First stop band for sound in a laminate of four layers

Longitudinal waves cross an infinite laminate of period 1, obeying −(p u′)′ = λ w u with λ = (2πν)². Its layers have thicknesses d = 0.3, 0.3, 0.2 and 0.2, moduli p = 50, 10, 20 and 20, and densities w = 8, 3, 5 and 8. Bound the frequencies ν₁ and ν₂ at the edges of the first gap.

Bounds are rounded outwards (lower ones down, upper ones up). Percentages come from the printed numbers, and those after “at least” are rounded down.

The edges are the two lowest antiperiodic eigenvalues λⱼ = 1/xⱼ, and by Hadamard's theorem the period's transfer matrix has (2 + tr T)/4 = Π(1 − λxⱼ). A layer with r = d/p, m = wd and φ² = λrm multiplies (u, pu′) by [[cos φ, r sin φ/φ], [−λm sin φ/φ, cos φ]]. The running product T is a power series with exact rational coefficients, shown here cut short and rounded:

through layer | r | m | T₁₁ | T₁₂ | T₂₁ | T₂₂
1 | 0.006 | 2.4 | 1 − 0.0072λ + 8.6400×10⁻⁶λ² | 0.006 − 0.0000144λ | −2.4λ + 0.00576λ² | 1 − 0.0072λ + 8.6400×10⁻⁶λ²
2 | 0.03 | 0.9 | 1 − 0.0927λ + 0.00063302λ² | 0.036 − 0.0004464λ | −3.3λ + 0.04869λ² | 1 − 0.0261λ + 0.00017348λ²
3 | 0.01 | 1 | 1 − 0.1307λ + 0.0016426λ² | 0.046 − 0.00090407λ | −4.3λ + 0.15956λ² | 1 − 0.0671λ + 0.00081454λ²
4 | 0.01 | 1.6 | 1 − 0.1817λ + 0.0044091λ² | 0.056 − 0.0019697λ | −5.9λ + 0.40734λ² | 1 − 0.1487λ + 0.0030048λ²

The full, unrounded product has
(2 + tr T)/4 ≈ 1 − 0.0826 λ + 0.001853466 λ² − 1.620824×10⁻⁵ λ³ + 7.559056×10⁻⁸ λ⁴ − 2.191772×10⁻¹⁰ λ⁵ + …

The xⱼ are the Green's operator's eigenvalues, all positive, and Newton's identities give its traces sₙ = Σ xⱼⁿ:
s₁ = Σr Σm/4 = 0.056×5.9/4 = 0.0826
s₂ ≈ 0.0826 s₁ − 0.001853466 × 2 ≈ 0.003115828
s₃ ≈ 0.0826 s₂ − 0.001853466 s₁ + 1.620824×10⁻⁵ × 3 ≈ 0.0001528958
s₄ ≈ 0.0826 s₃ − 0.001853466 s₂ + 1.620824×10⁻⁵ s₁ − 7.559056×10⁻⁸ × 4 ≈ 7.890550×10⁻⁶
s₅ ≈ 0.0826 s₄ − 0.001853466 s₃ + 1.620824×10⁻⁵ s₂ − 7.559056×10⁻⁸ s₁ + 2.191772×10⁻¹⁰ × 5 ≈ 4.137265×10⁻⁷

Since x₁ ≤ s₁, ν₁ ≥ 0.553 (Lyapunov, Krein). The ratio sₙ/sₙ₋₁ bounds x₁ from below, being a weighted mean of the xⱼ. Likewise the roots of (s₃ − xs₂)(s₅ − xs₄) = (s₄ − xs₃)² are Ritz values, and bound x₁ and x₂ from below. From these s₂ to s₅, x² − 0.0684076x + 0.000824401 ≈ 0, so x₁ ≥ 0.052791 and x₂ ≥ 0.0156. Each leaves less of s₅ for the other: x₁⁵ + x₂⁵ ≤ s₅, with x₂ ≤ x₁, gives x₁ ≤ 0.052863 and x₂ ≤ 0.0207. The exact traces confirm all four. Without rounding, in terms of ν = 1/(2π√x), and ending at other traces, against a true gap of about 0.51441 (uncertified, from the roots of 2 + tr T):

last trace | ν₁ | ν₂ | share of the gap proved
1 | ≥ 0.553 | ≥ 0.783 | none
2 | [0.673, 0.820] | ≥ 0.801 | none
3 | [0.688, 0.719] | ≥ 0.881 | 31.5%
4 | [0.6913, 0.6973] | [0.970, 1.786] | 53.0%
5 | [0.69222, 0.69269] | [1.10, 1.28] | 79.2%
6 | [0.692327, 0.692355] | [1.183, 1.218] | 95.4%
7 | [0.6923345, 0.6923361] | [1.2023, 1.2085] | 99.1%
8 | [0.6923349, 0.6923351] | [1.2059, 1.2071] | 99.8%
9 | [0.6923349, 0.6923350] | [1.20661, 1.20680] | 99.97%

Nine traces take 14 ms and forbid 0.6923350 < ν < 1.20661, a band 54% as wide as its central frequency. By their upper bounds, the two edges supply at least 63% and 21% of s₁, and 96% and 3.4% of s₃. The travel time is Σ√(rm) ≈ 0.1200 + 0.1643 + 0.1000 + 0.1265, so Bragg's condition gives ν ≈ 0.979, inside the gap.